Extinction rate of an epidemic with temporary immunity

Each site of an infinite chain is empty (0) or holds a particle (infected, I, or recovered and immune, R). Strings of adjacent sites change as follows:
I → R at rate 1
R → 0 at rate 1
I0 → II and 0I → II at rate 1 each
IR → II and RI → II at rate 0.5 each
I0 → 0I and 0I → I0 at rate 1 each
Bound the gap α above the empty state: the supremum of the rates at which the mean particle number decays exponentially from every finite start.

Bounds are rounded outwards (lower ones down, upper ones up). The percentage width comes from the printed bounds.

Let [w] count the occurrences of a pattern w, with * for any site, and let a prime denote the expected rate of change. Empty sites can be eliminated, as in [I0] = [I] − [II] − [IR]. Then
[I]′ = [I] − 2[II] − 0.5[IR] − 0.5[RI]
[R]′ = [I] − [R] − 0.5[IR] − 0.5[RI]
[II]′ = 2[I] − 6[II] − 0.5[IR] − 0.5[RI] + 4[I*I] − 2[III] + [IIR] − 3[IRI] + [RII]
[IR]′ = [II] − 3.5[IR] + 2[I*R] − [IIR] − 0.5[IRI] − 1.5[IRR] + [RIR]
[RI]′ = [II] − 3.5[RI] − 0.5[IRI] + 2[R*I] − [RII] + [RIR] − 1.5[RRI]

Lower bounds. These equations need not close. It is enough to find a combination F, at least a multiple of the particle number, with F′ ≤ −γF in every finite configuration; then α ≥ γ.
- F = 50[I] + [R] has F′ = 51[I] − [R] − 100[II] − 25.5[IR] − 25.5[RI]. On the configurations I, R, II, IR, RI, RR, −F′/F is −1.02, 1.00, −0.02, −0.48, −0.48, 1.00. In general −F′ + 1.02F = 2.02[R] + 100[II] + 25.5[IR] + 25.5[RI] ≥ 0, which does not show decay.
- F = 50[I] + [R] − 17[II] − 5[IR] − 5[RI] = 33[I] + [R] + 5[0I] + 12[I0] + 7[IR] has F′ = 17[I] − [R] − 8[II] + 0.5[IR] + 0.5[RI] − 68[I*I] − 10[I*R] + 34[III] − 12[IIR] + 56[IRI] + 7.5[IRR] − 10[R*I] − 12[RII] − 10[RIR] + 7.5[RRI]. On the configurations I, R, II, IR, RI, RR, −F′/F is −0.34, 1.00, −0.31, −0.36, −0.36, 1.00. In general −F′ + 0.36F = 0.06[R] + 3.88[II] + 1.3[RR] + [0I0] + 1.3[0R0] + 1.3[0RR] + 68[I0I] + 10[I0R] + 33[III] + 21[IIR] + 10.7[IRI] + 2.5[IRR] + 10[R0I] + 21[RII] + 9[RIR] + 1.2[RRI] ≥ 0, which does not show decay.

Upper bounds. Ending the process once its particles span more than 2 sites only speeds the decay. The shapes I, R, II, IR, RI, RR then have the generator G = [[−3,1,2,0,0,0], [0,−1,0,0,0,0], [0,0,−6,1,1,0], [1,0,0.5,−4.5,0,1], [1,0,0.5,0,−4.5,1], [0,2,0,0,0,−2]]. The vector f = (3, 4, 1, 3, 3, 8) has −Gf = (3, 4, 0, 2, 2, 8) ≤ 1.00f, so α ≤ 1.00. Widths 1, 2, 3, 5, 7 with f optimized give 1.00, 1.00, 1.00, 0.869, 0.552 (the last in 2 s).

An F with F′ ≥ −γF likewise gives α ≤ γ. Linear programs over the patterns up to each length, verified in integers, give:
length | α ≥ | α ≤ | seconds
1 | fails (≈ −1.0) | 1.00 | 0.2
2 | fails (≈ −0.31) | 0.602 | 0.2
3 | fails (≈ −0.024) | 0.449 | 0.3
4 | 0.0828 | 0.358 | 0.8
5 | 0.122 | 0.302 | 7

So 0.122 ≤ α ≤ 0.302, a width of 60% of the upper bound. Of the lengths tried, 4 is the first to prove exponential extinction.